# Squares built from the electrons' equations of motion: the π electrons of the cation C=C[Si+]=C

The cation C₃H₅Si⁺ (SMILES C=C[Si+]=C, with its heavy atoms numbered from the left). Bond lengths in Å: C1–C2 1.34; Si–C4 1.74. We keep 4 electrons in 4 atom-centred combinations of RHF/6-31G orbitals, and freeze the other 32. They are 1 = p(C1), 2 = p(C2), 3 = p(Si), 4 = p(C4). Only the Coulomb integrals (pp|qq) are kept, and the mean field of the others is included in h.

H = Σ h_pq E_pq + ½ Σ (pq|rs) (E_pq E_rs − δ_qr E_ps), where E_pq = a†_p↑ a_q↑ + a†_p↓ a_q↓. It is defined by these rounded integrals, in units of 5 millihartree, with h_pq = h_qp and (pq|rs) = (qp|rs) = (rs|pq). Any others are zero.
h11 = −229, h22 = −268, h33 = −236, h44 = −230, h12 = −29, h23 = −18, h24 = 5, h34 = −20
(11|11) = 123, (11|22) = 66, (11|33) = 34, (11|44) = 23, (22|22) = 124, (22|33) = 49, (22|44) = 29, (33|33) = 78, (33|44) = 51, (44|44) = 119

Proved bounds are rounded outwards, and the gaps between them come from the printed numbers. Means, estimates and other approximate numbers below are rounded one at a time, so a list of them can miss its exact total in the last digit, and one that shows as zero may just be small. The bounds and gains that are used to compare choices come from unrounded coefficients, so a proof with rounded ones can differ from them. Choices that are combined are tuned again together, so their gains do not simply add.

The aim is to bound the lowest energy E of 4 electrons from below, with one pair of squares for each spin orbital. Write a1 = a_1↑, s1↓ = 2 a†_1↓ a_1↓ − 1, z1 = E_11 − 1, T12 = E_12 + E_21 and |A|² = A†A. In these terms,
H = −711 − 44.5 z1 − 62 z2 − 63 z3 − 67.5 z4 − 29 T12 − 18 T23 + 5 T24 − 20 T34 + 61.5 z1² + 62 z2² + 39 z3² + 59.5 z4² + 66 z1 z2 + 34 z1 z3 + 23 z1 z4 + 49 z2 z3 + 29 z2 z4 + 51 z3 z4

## A trial state

For an upper bound use a Gutzwiller state ψ. Start from the determinant with these molecular orbitals, given as unnormalized combinations of orbitals 1 to 4:
two electrons in each of (20, 19, 4, −2) and (−1, 1, 11, 20)
Expand it in occupations of the original orbitals, and multiply each term by g_p for every doubly occupied p, with g = (0.45, 0.85, 1, 0.35).
Summing exactly over its determinants gives, after rounding,
⟨z⟩ ≈ (−0.15, 0.12, −0.01, 0.05), with the variances (0.29, 0.30, 0.29, 0.26)
⟨T12⟩ ≈ 1.73, ⟨T23⟩ ≈ 0.46, ⟨T24⟩ ≈ −0.16, ⟨T34⟩ ≈ 1.70
and E ≤ −775.54.

## The squares

The commutator [a_p, H] is a sum of hops h_pq a_q, plus a_p times the potential of the other electrons. Take an operator of that form, with adjustable coefficients:
B_p = (φ_p + Δ_p s_p↓) a_p + Σ f_pq a_q, with φ_p = v_p + Σ Λ_pq z_q, and both sums over q ≠ p.
If B_p were exactly [a_p, H − μN], and removing an electron from p and adding one to it each cost a sharp energy w, measured from the chemical potential μ, then w a_p + B_p and w a_p† − B_p† would both annihilate the ground state. Scaling w and B_p together only changes the weight of their squares, so our w needn't be that energy. So let G_p be (|w a_p + B_p|² + |w a_p† − B_p†|²)/4w, plus the same with the spins exchanged. Its terms with six fermion operators cancel, and expanding gives
G_p = w/2 + ½ Σ f_pq (1 − Λ_pq/2w) T_pq + Δ_p (2 z_p² − 1) + (1 + Δ_p/w) φ_p z_p + (Σ f_pq² + Δ_p² + φ_p²)/2w ≥ 0.
We allow an f_pq only where h_pq isn't zero. Then f_pq + f_qp ≈ 2 h_pq would pay for a whole hop, though it is usually best to pay for only part. Each Δ_p takes 2 Δ_p z_p² out of the repulsion, and the constant is least when w² ≈ Σ f_pq² + Δ_p² + v_p². Whatever hopping is left over can still be bounded by filling levels, and whatever repulsion is left over can be dropped, so long as it stays positive.

## Using only each orbital's own repulsion

Begin with every Λ = 0. For charges that add up to zero, the repulsion is at least about 17.68 Σ z², so equal Δ could be at most about 8.8. Tuning all the coefficients numerically, and keeping the best of five attempts after rounding, gives
w1 = 21.2, B1 = (5.8 + 12.5 s1↓) a1 − 16.9 a2
w2 = 51.7, B2 = (−4.6 + 12.9 s2↓) a2 − 41.1 a1 − 27.6 a3 + 6.1 a4
w3 = 15.8, B3 = (−0.6 + 3 s3↓) a3 − 8.4 a2 − 13 a4
w4 = 32.7, B4 = (−3.6 + 18 s4↓) a4 + 3.9 a2 − 27 a3

Expanded and rounded, without the terms that round to zero, these give
G1 ≈ 9.3 + 9.2 z1 − 8.5 T12 + 25 z1²
G2 ≈ 38.8 − 5.7 z2 − 20.6 T12 − 13.8 T23 + 3.1 T24 + 25.8 z2²
G3 ≈ 12.8 − 0.7 z3 − 4.2 T23 − 6.5 T34 + 6 z3²
G4 ≈ 14.9 − 5.6 z4 + 2 T24 − 13.5 T34 + 36 z4²

What the unrounded G leave is
H − Σ G ≈ −786.8 − 53.7 z1 − 56.3 z2 − 62.3 z3 − 61.9 z4 + 36.5 z1² + 36.2 z2² + 33 z3² + 23.5 z4² + 66 z1 z2 + 34 z1 z3 + 23 z1 z4 + 49 z2 z3 + 29 z2 z4 + 51 z3 z4
Exact elimination shows that its quadratic part W(z), before rounding, is nonnegative for charges that add up to zero, so we can drop the square W(z − m), with the tuned centre m = (−0.09, −0.04, 0.15, −0.02), which has the same sum as z. With the unrounded coefficients, that leaves a constant of at least −553.84 and a matrix of terms in the E_pq whose eigenvalues, rounded down, are −58.44, −58.43, −58.32 and −58.29. Filling the lowest gives E ≥ −553.84 − 2·58.44 − 2·58.43 = −787.58.

The lower bound is at most 12.04 below the upper bound. Evaluating each nonnegative part in ψ shows where that slack lies.

| part | slack |
| --- | --- |
| G1 | 0.97 |
| G2 | 3.82 |
| G3 | 1.50 |
| G4 | 0.75 |
| the dropped square W(z − m) | 4.73 |
| the one-electron part, above its minimum | 0.27 |

## Adding the other orbitals' charges

The Δ are limited by the patterns of charges on which W nearly vanishes, and it is smallest on about (0.7, −1.0, 1.0, −0.7). These squares make each charge fluctuate, but say nothing about how different charges are correlated, so the bound acts as if they fluctuated together in the cheapest way. A term Λ_pq lets G_p limit the covariance of z_p and z_q, so it should help most where the covariance that the bound assumes is furthest from that in ψ. The table has every pair. The last column is the gain from allowing that pair's two Λ (computed, allowing several squares for each orbital, and not proved).

| pair | covariance that the bound assumes | in ψ | gain |
| --- | --- | --- | --- |
| 1–2 | −0.27 | −0.27 | 2.24 |
| 1–3 | 0.28 | −0.01 | 2.73 |
| 1–4 | −0.21 | −0.01 | 2.16 |
| 2–3 | −0.39 | −0.03 | 2.72 |
| 2–4 | 0.29 | −0.01 | 2.89 |
| 3–4 | −0.30 | −0.25 | 2.14 |

A pair can help with others though not alone, so we start from all those in the table, and leave out each in turn, smallest gain first, if 90% of their combined gain remains. With several squares still allowed, all the pairs in the table would together gain about 5.04, and 2–3 and 2–4 alone give 4.67 of that. With nothing rounded and no margin left for rounding, the whole table would raise the bound from about −787.12 to −782.08 (computed, not proved). Tuning again as before, with just one G for each orbital, gives
w1 = 2, B1 = (0.6 + 1.1 s1↓) a1 − 1.6 a2
w2 = 71.6, B2 = (−11.2 + 26.9 s2↓ + 39 z3 + 35.4 z4) a2 − 56 a1 − 28.4 a3 + 7.8 a4
w3 = 28.7, B3 = (−1.4 + 8.7 s3↓ + 1.7 z2) a3 − 15.2 a2 − 22.5 a4
w4 = 22.1, B4 = (−2.4 + 13.2 s4↓ − 3.3 z2) a4 + 3.5 a2 − 17.3 a3

Expanded and rounded, without the terms that round to zero, these give
G1 ≈ 0.9 + 0.9 z1 − 0.8 T12 + 2.2 z1²
G2 ≈ 42.8 − 15.4 z2 − 6.1 z3 − 5.5 z4 − 28 T12 − 10.3 T23 + 2.9 T24 + 53.8 z2² + 10.6 z3² + 8.8 z4² + 53.7 z2 z3 + 48.7 z2 z4 + 19.3 z3 z4
G3 ≈ 19.8 − 0.1 z2 − 1.8 z3 − 7.4 T23 − 11.3 T34 + 0.1 z2² + 17.4 z3² + 2.2 z2 z3
G4 ≈ 9 + 0.4 z2 − 3.8 z4 + 1.9 T24 − 8.7 T34 + 0.2 z2² + 26.4 z4² − 5.3 z2 z4

What the unrounded G leave is
H − Σ G ≈ −783.5 − 45.4 z1 − 46.9 z2 − 55.1 z3 − 58.1 z4 − 0.2 T12 − 0.3 T23 + 0.2 T24 − 0.1 T34 + 59.3 z1² + 7.9 z2² + 11 z3² + 24.3 z4² + 66 z1 z2 + 34 z1 z3 + 23 z1 z4 − 6.9 z2 z3 − 14.4 z2 z4 + 31.7 z3 z4
Exact elimination shows that its quadratic part W(z), before rounding, is nonnegative for charges that add up to zero, so we can drop the square W(z − m), with the tuned centre m = (−0.09, −0.02, 0.01, 0.1), which has the same sum as z. With the unrounded coefficients, that leaves a constant of at least −565.46 and a matrix of terms in the E_pq whose eigenvalues, rounded down, are −55.04, −54.79, −54.72 and −54.22. Filling the lowest gives E ≥ −565.46 − 2·55.04 − 2·54.79 = −785.12.

The lower bound is at most 9.58 below the upper bound. Evaluating each nonnegative part in ψ shows where that slack lies.

| part | slack |
| --- | --- |
| G1 | 0.08 |
| G2 | 2.89 |
| G3 | 2.24 |
| G4 | 0.80 |
| the dropped square W(z − m) | 3.33 |
| the one-electron part, above its minimum | 0.25 |
| rounding of the total and of the rows above | −0.01 |

## Result

So −785.12 ≤ E ≤ −775.54 is proved for this Hamiltonian. The window is 9.58 wide (about 48 millihartree). Diagonalizing in floating point gives E ≈ −775.80, which isn't part of the proof.